Raising a 2-RDM bound without knowing the answer: 7 electrons in 6 orbitals of AsO at 3.45 Å

AsO, with its nuclei 3.45 Å apart along z. We keep 7 electrons in 6 localized ROHF/def2-TZVP orbitals of the doublet, and freeze the other 34. Filled in the mean field: 1 = px(O), 2 = py(O), 3 = pz(As). Half filled: 4 = px(As). Empty: 5 = py(As), 6 = pz(O).

H = Σ h_pq E_pq + ½ Σ (pq|rs)(E_pq E_rs − δ_qr E_ps), where E_pq = a_p†a_q + b_p†b_q, and a and b annihilate up and down electrons. Our bounds are for this finite model, defined by these rounded integrals, with h_pq = h_qp, (pq|rs) = (qp|rs) = (rs|pq) and all others zero. All energies are in millihartree.
h11 = −3229, h22 = −3228, h33 = −1701, h44 = −1608, h55 = −1603, h66 = −3215, h14 = 19, h25 = 25, h36 = 232
(11|11) = 793, (11|22) = 714, (11|33) = 173, (11|44) = 147, (11|55) = 147, (11|66) = 708, (22|22) = 792, (22|33) = 173, (22|44) = 147, (22|55) = 147, (22|66) = 708, (33|33) = 372, (33|44) = 338, (33|55) = 337, (33|66) = 186, (44|44) = 394, (44|55) = 345, (44|66) = 156, (55|55) = 386, (55|66) = 156, (66|66) = 777
(12|12) = 39, (13|13) = 1, (16|16) = 39, (23|23) = 1, (26|26) = 39, (34|34) = 21, (35|35) = 22, (36|36) = 18, (45|45) = 22, (46|46) = 1, (56|56) = 1
(11|14) = −9, (11|25) = −9, (11|36) = −76, (22|14) = −7, (22|25) = −11, (22|36) = −76, (33|14) = 2, (33|25) = 2, (33|36) = 31, (44|14) = 2, (44|25) = 2, (44|36) = 31, (55|14) = 2, (55|25) = 2, (55|36) = 31, (66|14) = −7, (66|25) = −9, (66|36) = −83
(12|15) = −1, (12|24) = −1, (13|16) = −5, (13|34) = 1, (14|36) = 1, (16|46) = −1, (23|26) = −5, (23|35) = 1, (25|36) = 1, (26|56) = −1, (34|46) = 4, (35|56) = 4

We want a good lower bound on the energy E of the lowest doublet, and will compare with a trial state only at the end. The variational 2-RDM (two-electron reduced density matrix) lower bound, or bootstrap, is a semidefinite program. Its unknowns are the one- and two-body moments (expectation values), and it minimizes ⟨H⟩ under conditions that the true state meets. The moments that it finds, the minimizer, need not be those of any state. They can be taken real, and averaged over spin rotations and the changes of orbitals' signs that leave H unchanged. For an open shell, averaging over rotations makes the program smaller but the bound weaker. We start with the sum rules ⟨N⟩ = 7, ⟨E_pq N⟩ = 7⟨E_pq⟩ and ⟨S²⟩ = ¾, and with ⟨O†O⟩ ≥ 0 for every O that removes two electrons (the P condition), adds two (Q) or moves one (G). At each step we try further conditions, going on to larger ones, up to a limit, if none gains much. We shortlist them by their results, and from that list keep the cheapest that gains at least nine tenths as much as the best.

For orbital 1, say, α1 = a1†a1, β1 = b1†b1, α1′ = 1 − α1, n1 = E11, m1 = 2 − n1, q1 = n1 − 1, S1 is its spin, and s1 projects on single occupation. Numbers are computed in floating point unless they are called proved. Proved bounds are rounded outwards. Unproved energies and gains can be off by 1 in their last digit, as we round them so that they add up. Working uses the printed numbers, an expectation value given without working uses the unrounded moments, and a 0 may be a small number rounded.

Step 1. P, Q and G give −10757.831. We show a few of the moments, rounded, in units of 10⁻⁴.
moment | meaning | minimizer
m2 | holes in py(O) | 7342
m1 | holes in px(O) | 2948
q3 | excess electrons in pz(As) | 443
q3q6 | excess electrons in pz(As) times excess electrons in pz(O) | −553
m2q3 | holes in py(O) times excess electrons in pz(As) | 377
m1m2 | holes in px(O) times holes in py(O) | 345
S3·S6 | spin correlation of pz(As) and pz(O) | −6335
S2·S4 | spin correlation of py(O) and px(As) | −4639
S5·S6 | spin correlation of py(As) and pz(O) | −2960
E32E56 | electrons from py(O) to pz(As) and from pz(O) to py(As) | −2482
E63 | an electron from pz(As) to pz(O) | −2381
E52E36 | electrons from py(O) to py(As) and from pz(O) to pz(As) | 2361

Erdahl's T1 condition is ⟨O†O + OO†⟩ ≥ 0 for any sum O of products of three annihilators. The three-body terms cancel. T2 is like T1, but for products of a creator followed by two annihilators. The negative eigenvalues of the whole T1 matrix, over spin orbitals, add up to −8094 in those units, with most weight on products of the orbitals 346 (14%), 356 (10%), 236 (7%) and 245 (7%). Those of T2 add up to −43764, led by 3†36 (5%), 6†36 (5%), 3†35 (4%) and 3†34 (3%).

To find the numbered tests, we scan thousands of simple inequalities at the minimizer, and pick a few that it breaks, favouring short ones with a large estimated gain.

(1) W = 3 S3·S6 − 5 S3·S4 vanishes unless pz(As) has an unpaired electron. If only orbital 6 has one too, W ≥ −9/4, and if only 4 has, W ≥ −5/4. If both have, W is −½ in the quartet and −3 or 4 in the doublets. So W ≥ −3 s3.
⟨3 s3 + 3 S3·S6 − 5 S3·S4⟩ = 3(9469) + 3(−6335) − 5(2341) = −2303, which is impossible.

(2) An orbital that is empty or doubly occupied acts as a spin ½ (Anderson's pseudospin), which adding a pair flips. W = ¼[(n3 − 1)(n5 − 1) + (E35² + E53²)] is a product of the pseudospins of pz(As) and py(As). It is ¼ or −¾ if neither is singly occupied, and otherwise 0. So W ≤ ¼(1 − s5).
⟨¼(1 − s5) − W⟩ = ⟨¼ − ¼ s5 − ¼ q3q5 − ½ E53²⟩ = 2500 − ¼(9958) − ¼(84) − ½(51) = −36, which is impossible.

(3) X = q3 + q6, the electrons in pz(As) and pz(O) less 2, takes integer values, so X² ≥ X.
⟨X⟩ = ⟨q3 + q6⟩ = 443 + (−91) = 352
⟨X²⟩ = ⟨2 − s3 − s6 + 2 q3q6⟩ = 20000 − 9469 − 9248 + 2(−553) = 177
⟨½X(X − 1)⟩ = ½(177) − ½(352) = −87.5, which is impossible.

T2′ extends T2 by letting each of its two squares add its own single annihilators, on any of the same orbitals, to O. Braces limit O to some orbitals. Three sets in braces give the orbitals for each of O's three factors. Doublet or quartet limits O to that spin. We can ask that a few orbitals have a positive reduced density matrix, with only the electron numbers and spins that the other orbitals can complete. Its higher moments are new unknowns, shared with any other condition on those orbitals. The Brillouin conditions are ⟨[H, E_pq]⟩ = 0, which holds in any eigenstate.
A condition's cost is its number of Lagrange multipliers: one for an equation or inequality, and r(r + 1)/2 for each spin block with r rows, which makes 2034 for P, Q and G. Its least eigenvalue is that of its matrix at the current minimizer, in the moments' units, with a row for each distinct product of operators. Its gain is the rise in the bound when we add it and solve again. A density matrix has a row for each allowed state. Higher moments are chosen to make the least eigenvalue as large as possible, even where kept conditions share them.
To search for good orbitals for a type of condition, we estimate the gains of many choices, solve with up to three of the most promising, and list the best. Other candidates may just take the orbitals of a numbered test. In all we solve with 14 conditions, and list 10.
condition | cost | least eigenvalue | gain
(1) alone | 1 | – | 0.110
(3) alone | 1 | – | 0.037
Brillouin conditions | 15 | – | 0.000
density matrix of {3,5} | 15 | −18 | 0.025
(3) for every choice of orbitals | 15 | – | 0.041
T1 on {5}{3,6}{4,5} | 24 | −220 | 0.333
doublet T1 on {5}{3,6}{4,6} | 28 | −379 | 0.646
(2) for every choice of orbitals | 30 | – | 0.033
T1 on {3,5,6} | 37 | −379 | 0.477
T2′ on {4,5}†{3}{3,6} | 108 | −583 | 0.357
Nothing comes from the Brillouin conditions, since P, Q and G are the same in any orbitals, so that no rotation of the minimizer can lower its energy. We keep doublet T1 on {5}{3,6}{4,6}, and the bound rises to −10757.185.

Step 2. From here on we mostly pick moments that have changed a lot, or that a test below depends on.
moment | meaning | last minimizer | minimizer
q5q6 | excess electrons in py(As) times excess electrons in pz(O) | −62 | 205
S1·S5 | spin correlation of px(O) and py(As) | −1862 | −179
S4·S6 | spin correlation of px(As) and pz(O) | −2248 | −3384
S5·S6 | spin correlation of py(As) and pz(O) | −2960 | −4498
E52 | an electron from py(O) to py(As) | 362 | 483

The negative eigenvalues of T1 add up to −11257, led by 356 (11%), 346 (9%), 236 (9%) and 336 (7%). Those of T2 add up to −66571, led by 6†36 (5%), 5†36 (4%), 6†35 (4%) and 6†56 (4%).

(4) The spin of pz(O) can't pair fully with pz(As), px(As) and py(As) at once. They have spin j ≤ 3/2, and its product with a spin ½ is at least −(j + 1)/2. So S6·(S3 + S4 + S5) ≥ −(5/4) s6.
⟨(5/4) s6 + S3·S6 + S4·S6 + S5·S6⟩ = (5/4)(9116) + (−5531) + (−3384) + (−4498) = −2018, which is impossible.

(5) X = q3 + q6 − q5 takes integer values, so X² ≥ X.
⟨X⟩ = ⟨q3 + q6 − q5⟩ = 481 + (−108) − (−152) = 525
⟨X²⟩ = ⟨3 − s3 − s5 − s6 − 2 q3q5 + 2 q3q6 − 2 q5q6⟩ = 30000 − 9217 − 9847 − 9116 − 2(−94) + 2(−771) − 2(205) = 56
⟨½X(X − 1)⟩ = ½(56) − ½(525) = −234.5, which is impossible.

We solve with 12 conditions, and list 8.
condition | cost | least eigenvalue | gain
(4) alone | 1 | – | 0.116
Brillouin conditions | 15 | – | 0.001
T1 on {3,5,6} | 37 | −253 | 0.146
(5) for every choice of orbitals | 60 | – | 0.061
T1 on {2,3}{3,5}{3,5,6} | 101 | −730 | 0.383
doublet T1 on {2,3}{3,5,6}{3,5,6} | 120 | −754 | 0.421
T2′ on {2,3,5,6}†{6}{3,6} | 220 | −675 | 0.277
T1 on {2,3,5,6} | 220 | −866 | 0.513
We keep T1 on {2,3,5,6}, and the bound rises to −10756.672.

Step 3.
moment | meaning | last minimizer | minimizer
S1·S5 | spin correlation of px(O) and py(As) | −179 | −2491
S2·S4 | spin correlation of py(O) and px(As) | −4551 | −962
S4·S6 | spin correlation of px(As) and pz(O) | −3384 | −4007
E41 | an electron from px(O) to px(As) | 72 | 294
E31E64 | electrons from px(O) to pz(As) and from px(As) to pz(O) | 1285 | 3417

The negative eigenvalues of T1 add up to −7423, led by 356 (12%), 336 (8%), 135 (7%) and 244 (6%). Those of T2 add up to −41898, led by 6†36 (7%), 6†46 (5%), 6†56 (5%) and 4†36 (4%).

(6) This tests the spins and occupations of pz(As), py(As) and pz(O) with the T2 operators u = b6†a3a6, v = b5†a3a5, w = b4†a3a4 and x = b6†a1a4, writing (u,v) for ⟨u†v + vu†⟩.
(u,u) = ⟨α3α6β6′ + α3′α6′β6⟩ = ⟨β6 + α3α6 − α3β6 − α6β6⟩ = 4940 + 683 − 4239 − 396 = 988
(v,v) = ⟨α3α5β5′ + α3′α5′β5⟩ = ⟨β5 + α3α5 − α3β5 − α5β5⟩ = 4960 + 3392 − 1836 − 2 = 6514
(w,w) = ⟨α3α4β4′ + α3′α4′β4⟩ = ⟨β4 + α3α4 − α3β4 − α4β4⟩ = 4933 + 3348 − 1826 − 1 = 6454
(x,x) = ⟨α1α4β6′ + α1′α4′β6⟩ = ⟨α4 − α1′α4 + α1′β6 − α4β6⟩ = 4933 − 2296 + 2029 − 3719 = 947
(u,v) = ⟨−a5†b6†b5a6⟩ = −2803
(u,w) = ⟨−a4†b6†b4a6⟩ = −2671
(u,x) = ⟨a3†a6†a4a1⟩ = 559
(v,w) = ⟨−a4†b5†b4a5⟩ = 1615
(v,x) = 0
(w,x) = ⟨−a3†b6†b4a1⟩ = −1150
For O = 5u + 2v + w − x, (O,O) = 25(988) + 4(6514) + 6454 + 947 + 20(−2803) + 10(−2671) − 10(559) + 4(1615) − 4(0) − 2(−1150) = −21443, which is impossible.

We solve with 15 conditions, and list 7.
condition | cost | least eigenvalue | gain
(6) with any coefficients | 10 | −739 | 0.173
Brillouin conditions | 15 | – | 0.000
doublet T1 on {3,4}{1,3,4}{3,4,6} | 105 | −431 | 0.383
T1 on {3,4}{1,3,4}{3,4,6} | 115 | −431 | 0.384
doublet T1 on {2,3}{3,5,6}{3,5,6} | 120 | 0.03 | 0.000
T1 on {1,3,4,6} | 220 | −455 | 0.471
T2′ on {1,3,6}†{4}{3,4,6} | 297 | −322 | 0.222
The last addition has cut the gain of doublet T1 on {2,3}{3,5,6}{3,5,6} from 0.421 to 0.000. We keep T1 on {1,3,4,6}, and the bound rises to −10756.201.

Step 4.
moment | meaning | last minimizer | minimizer
s4 | px(As) singly occupied | 9865 | 9882
q4q5 | excess electrons in px(As) times excess electrons in py(As) | −81 | −88
S1·S5 | spin correlation of px(O) and py(As) | −2491 | −814
S2·S5 | spin correlation of py(O) and py(As) | −1779 | −3423
E52 | an electron from py(O) to py(As) | 233 | 319

The negative eigenvalues of T1 add up to −4641, led by 244 (13%), 245 (13%), 155 (11%) and 234 (11%). Those of T2 add up to −34084, led by 6†36 (7%), 6†56 (6%), 6†46 (6%) and 5†45 (3%).

(7) X = −q4 − q5, or 2 less the electrons in px(As) and py(As), takes integer values, so X² ≥ X.
⟨X⟩ = ⟨−q4 − q5⟩ = −(−111) − (−95) = 206
⟨X²⟩ = ⟨2 − s4 − s5 + 2 q4q5⟩ = 20000 − 9882 − 9893 + 2(−88) = 49
⟨½X(X − 1)⟩ = ½(49) − ½(206) = −78.5, which is impossible.

Three-positivity is ⟨O†O⟩ ≥ 0 for every O with terms of degree one and three, with the three-body moments as new unknowns. The stability condition is ⟨[O†, [H, O]]⟩ ≥ 0 for every combination O of the E_pq, which keeps N and S and so can't lower the energy.
We solve with 21 conditions, and list 12.
condition | cost | least eigenvalue | gain
(7) alone | 1 | – | 0.143
Brillouin conditions | 15 | – | 0.000
density matrix of {4,5} | 15 | −9.9 | 0.143
doublet T1 on {1,4}{4,5}{2,4,5} | 91 | −468 | 0.183
T1 on {3,4}{1,3,4}{3,4,6} | 115 | 0 | 0.000
T2′ on {3,5,6}†{3}{3,5,6} | 252 | −88 | 0.025
T2′ on {3,5,6} | 606 | −108 | 0.079
stability condition | 666 | – | 0.000
T1 on {1,4,5}{2,4,5}{3,5,6} | 861 | −319 | 0.185
T1 on {1,2,3,4,5} | 875 | −524 | 0.186
three-positivity on {3,5,6} | 1094 | −79 | 0.137
T2′ on {3,4,5,6}†{3,6}{4,5,6} | 1588 | −1334 | 0.417
We keep T2′ on {3,4,5,6}†{3,6}{4,5,6}, and the bound rises to −10755.784.

Step 5.
moment | meaning | last minimizer | minimizer
m1q4 | holes in px(O) times excess electrons in px(As) | −183 | −274
m2q5 | holes in py(O) times excess electrons in py(As) | −178 | −273
S2·S4 | spin correlation of py(O) and px(As) | −1137 | −3008
S3·S6 | spin correlation of pz(As) and pz(O) | −5016 | −4176
E32E56 | electrons from py(O) to pz(As) and from pz(O) to py(As) | −1299 | −763

The negative eigenvalues of T1 add up to −2965, led by 244 (19%), 155 (17%), 234 (10%) and 135 (9%). Those of T2 add up to −15009, led by 2†25 (6%), 2†24 (4%), 5†44 (4%) and 4†55 (4%).

(8) W = ¼[(n1 − 1)(n4 − 1) − (E14² + E41²)] is a product of the pseudospins of px(O) and px(As). It is ¼ or −¾ if neither is singly occupied, and otherwise 0. So W ≤ ¼(1 − s4).
⟨¼(1 − s4) − W⟩ = ⟨¼ − ¼ q4 − ¼ s4 + ¼ m1q4 + ½ E41²⟩ = 2500 − ¼(−56) − ¼(9943) + ¼(−274) + ½(−9) ≈ −45, which is impossible.

(9) This tests the amplitude for moving two electrons from py(O) and px(As) to px(O) and py(As) with the T2 operators u = b2†a5b5, v = b1†b4a5 and w = a1†a4a5.
(u,u) = ⟨β2′α5β5 + β2α5′β5′⟩ = ⟨1 − β2′ − α5 − β5 + β2′α5 + β2′β5 + α5β5⟩ = −69, which is already impossible
(v,v) = ⟨β1′β4α5 + β1β4′α5′⟩ = ⟨1 − β1′ − β4 − α5 + β1′β4 + β1′α5 + β4α5⟩ = 1806
(w,w) = ⟨α1′α4α5 + α1α4′α5′⟩ = ⟨1 − α1′ − α4 − α5 + α1′α4 + α1′α5 + α4α5⟩ = 4209
(u,v) = ⟨b1†b5†b4b2⟩ = −498
(u,w) = ⟨−a1†b5†b2a4⟩ = −740
(v,w) = ⟨a1†b4†b1a4⟩ = 981
For O = 11u + 2v + w, (O,O) = 121(−69) + 4(1806) + 4209 + 44(−498) + 22(−740) + 4(981) = −31184, which is impossible.

We solve with 14 conditions, and list 10.
condition | cost | least eigenvalue | gain
(8) alone | 1 | – | 0.015
density matrix of {1,4} | 15 | −29 | 0.025
T2 on {1,2}†{5}{4,5} | 24 | −288 | 0.083
doublet T1 on {1,4}{4,5}{2,4,5} | 91 | −335 | 0.157
density matrix of {1,2,3,6} | 846 | −4.8 | 0.485
T1 on {1,2,3,4,5} | 875 | −410 | 0.159
T2′ on {1,2,4}†{2,5}{1,4,5} | 981 | −386 | 0.125
three-positivity on {1,2,5} | 1094 | −62 | 0.045
T2 on {1,2,4,5} | 2380 | −642 | 0.137
all of T1 | 2695 | −412 | 0.190
We keep the density matrix of {1,2,3,6}, and the bound rises to −10755.299.

Step 6.
moment | meaning | last minimizer | minimizer
S1·S5 | spin correlation of px(O) and py(As) | −1141 | −198
S2·S3 | spin correlation of py(O) and pz(As) | −2372 | −3436
S2·S5 | spin correlation of py(O) and py(As) | −3645 | −4092
E31E46 | electrons from px(O) to pz(As) and from pz(O) to px(As) | −512 | −86
E32E62 | electrons from py(O) to pz(As) and from py(O) to pz(O) | −172 | −30

The negative eigenvalues of T1 add up to −2863, led by 244 (18%), 255 (18%), 155 (11%) and 234 (9%). Those of T2 add up to −21445, led by 2†25 (6%), 2†24 (4%), 5†44 (4%) and 4†55 (4%).

(10) While py(O) holds one electron, the other orbitals have spin 0 or 1, to make ½ in all. Then S2·S = ½(S² + S2² − (S − S2)²) is ¾ or −¼. So S2·S ≥ −¼ s2.
⟨S2·S⟩ = ⟨¾ s2 + S1·S2 + S2·S3 + S2·S4 + S2·S5 + S2·S6⟩ = ¾(7391) + 7 + (−3436) + (−3437) + (−4092) + 1727 ≈ −3688
⟨¼ s2 + S2·S⟩ = ¼(7391) + (−3688) ≈ −1840, which is impossible.

condition | cost | least eigenvalue | gain
(10) alone | 1 | – | 0.014
(10) for every choice of orbitals | 6 | – | 0.015
stability condition | 666 | – | 0.000
density matrices of {1,2,4,5} and {2,3,4,5} | 1692 | −24 | 0.218
doublet T1 | 2485 | −565 | 0.194
all of T1 | 2695 | −565 | 0.194
quartet T2 on {1,2,3,4,5}†{1,3,4,5,6}{2,3,4,5,6} | 2850 | −435 | 0.027
T2′ on {1,2,3,5,6}†{4,5,6}{1,2,4,5} | 7363 | −932 | 0.190
T2′ on {1,2,3,4,5} | 10455 | −1233 | 0.196
We keep the density matrices of {1,2,4,5} and {2,3,4,5}, and the bound rises to −10755.081.

We stop here, as the conditions' gains have become small next to their total so far.

How much is still missing? The bound has risen by 2.750, while the sum of T2's negative eigenvalues, in units of 10⁻⁴, has gone from −43764 to −68. But that sum can't see what T2 itself misses, so a small one doesn't mean a small gap. To know, we need an upper bound.
A configuration lists the number of electrons in each orbital. The upper bound comes from a trial state, here the lowest doublet eigenvector, at −10755.001. Its main configurations, with their weights rounded down, are 211111 94.4%, 212110 4.8%, 210112 0.58%, 221101 0.08%. So the gap was 2.830 and is now 0.080, with 97% of it closed.

These six additions cost 4594. Leaving out each addition in turn would lose 0.000, 0.086, 0.184, 0.037, 0.416 and 0.218. So doublet T1 on {5}{3,6}{4,6} could now be dropped. For comparison, P, Q and G would leave 0.977 with all of T1 at a cost of 2695, or 0.253 with all of T2′ at a cost of 30201.

For the member of the multiplet with Sz = S, which S₊ annihilates, instead of the average over rotations, P, Q and G alone would cost 5772 and leave an energy gap of 1.755.

For the conditions that we kept, the Lagrange multipliers write H as a constant plus terms with nonnegative expectation values (a sum-of-squares certificate, too long to print). Rounding them and the trial state, checking in exact arithmetic and rounding the result outwards proves −10755.082 ≤ E ≤ −10755.000.
Evaluating the certificate in the trial state shows where the remaining gap is, rounded so as to add up: 0.016 in Q, 0.008 in G, 0.008 in T1 on {2,3,5,6}, 0.013 in T1 on {1,3,4,6}, 0.022 in the density matrix of {1,2,3,6} and 0.013 in the density matrices of {1,2,4,5} and {2,3,4,5}. The other conditions have under 0.001 each.